Consistent marginals for the spin-1 Heisenberg J₁–J₂ chain with biquadratic exchange

Each site n ∈ ℤ has a spin Sₙ of length 1 (ħ = 1), and

H = Σₙ [Sₙ·Sₙ₊₁ + 2 Sₙ·Sₙ₊₂ − 0.25 (Sₙ·Sₙ₊₁)² − 0.5 (Sₙ·Sₙ₊₂)²].

Bound the ground-state energy per site, e, by requiring a cluster's density matrix to look translation invariant.

Gaps and percentages come from the printed, rounded numbers, unless stated otherwise.

On S₁…S₅, sharing each term equally among its copies gives

K = (1/4) (S₁·S₂ + S₂·S₃ + S₃·S₄ + S₄·S₅) + (2/3) (S₁·S₃ + S₂·S₄ + S₃·S₅) − (1/16) [(S₁·S₂)² + (S₂·S₃)² + (S₃·S₄)² + (S₄·S₅)²] − (1/6) [(S₁·S₃)² + (S₂·S₄)² + (S₃·S₅)²],

whose translates add up to H. The lowest sectors of K begin at −4.505 for total spin 0 (6 multiplets), −5.300 for 1 (15) and −4.042 for 2 (15). So e ≥ −5.300 (bounds are verified and rounded outwards). Averaged over translations, the true state has the same reduced density matrix (marginal) on S₁…S₄ and S₂…S₅, and minimizing ⟨K⟩ under that condition raises the bound to −4.755. To see what matters, each row below requires one more operator to have the same mean on all its copies in the cluster. Each was picked for its gain and simplicity, from up to 13 tried at that step.

operator | copies' means in the previous optimal density matrix | e ≥ | part of the full gain so far | lost if only this row is dropped (from unrounded values)
(Sₙ·Sₙ₊₂)² | 2.78, 3.94, 2.78 | −4.912 | 71% | 21%
Sₙ·Sₙ₊₂ | −1.41, −1.61, −1.41 | −4.838 | 85% | 17%
(Sₙ·Sₙ₊₁)² | 1.71, 1.29, 1.29, 1.71 | −4.762 | 99% | 14%

The multipliers of these conditions add terms that cancel between translates. Rounded, they give the certificate

K′ = 0.25 S₁·S₂ + 0.25 S₂·S₃ + 0.25 S₃·S₄ + 0.25 S₄·S₅ + S₁·S₃ + S₃·S₅ + 0.05 (S₁·S₂)² − 0.175 (S₂·S₃)² − 0.175 (S₃·S₄)² + 0.05 (S₄·S₅)² − 0.25 (S₁·S₃)² − 0.25 (S₃·S₅)².

The lowest sectors of K′ begin at −4.765 for total spin 0, −4.764 for 1, −4.782 for 2 and −4.789 for 3. So e ≥ −4.789. The last row's −4.762 uses the multipliers before rounding, and the full −4.755 uses all the conditions, in separate certificates.

Matrix-product states of bond dimension χ give e ≤ −3.808 (χ = 2), −4.205 (χ = 4), −4.322 (χ = 8), −4.362 (χ = 16) and −4.390 (χ = 32). The best product state found has −3.379, so the correlation energy is about 1.011. The table's three lower bounds impose no condition, equal means for the terms of H, and equal marginals. The gap from the third to −4.390 is given relative to the correlation energy.

cluster | states | no condition | terms of H | marginals | gap | time
S₁S₂S₃ | 27 | −6.340 | −6.340 | −6.340 | 193% | 0.06 s
S₁…S₄ | 81 | −6.408 | −6.340 | −6.340 | 193% | 0.07 s
S₁…S₅ | 243 | −5.300 | −4.757 | −4.755 | 36% | 0.1 s
S₁…S₆ | 729 | −5.084 | −4.753 | −4.749 | 36% | 0.3 s
S₁…S₇ | 2187 | −4.879 | −4.730 | −4.726 | 33% | 4 s

Hence −4.726 ≤ e ≤ −4.390. The lower bound comes from the marginals on S₁…S₇, by a separate certificate that is not printed. On S₁…S₇, operators outside H close 1% of the gap left at −4.730.

uncertified mean | optimum on 5 spins | on 7 | trial state
Sₙ·Sₙ₊₁ | −0.084 | −0.030 | −0.075
Sₙ·Sₙ₊₂ | −1.462 | −1.474 | −1.356
(Sₙ·Sₙ₊₁)² | 1.437 | 1.404 | 1.425
(Sₙ·Sₙ₊₂)² | 2.774 | 2.792 | 2.495

The optimum has entropy 3.44 bits on S₁…S₅ but 3.75 on S₁…S₄, a drop that no translation-invariant state can have. On S₁…S₇ the drop is 1.6 bits.

With coefficient g on O = (Sₙ·Sₙ₊₂)², equal marginals within S₁…S₆ and freshly optimized trial states with χ ≤ 16 give:

g | e ≥ | e ≤ | product state | gap | ⟨O⟩ at the optimum | in the trial state
−0.25 | −4.062 | −3.749 | −2.886 | 36% | 2.710 | 2.410
−0.5 | −4.749 | −4.362 | −3.379 | 39% | 2.778 | 2.492
−0.75 | −5.450 | −4.992 | −3.875 | 41% | 2.825 | 2.546
−1 | −6.160 | −5.634 | −4.375 | 42% | 2.859 | 2.588
−1.5 | −7.602 | −6.942 | −5.375 | 42% | 2.904 | 2.642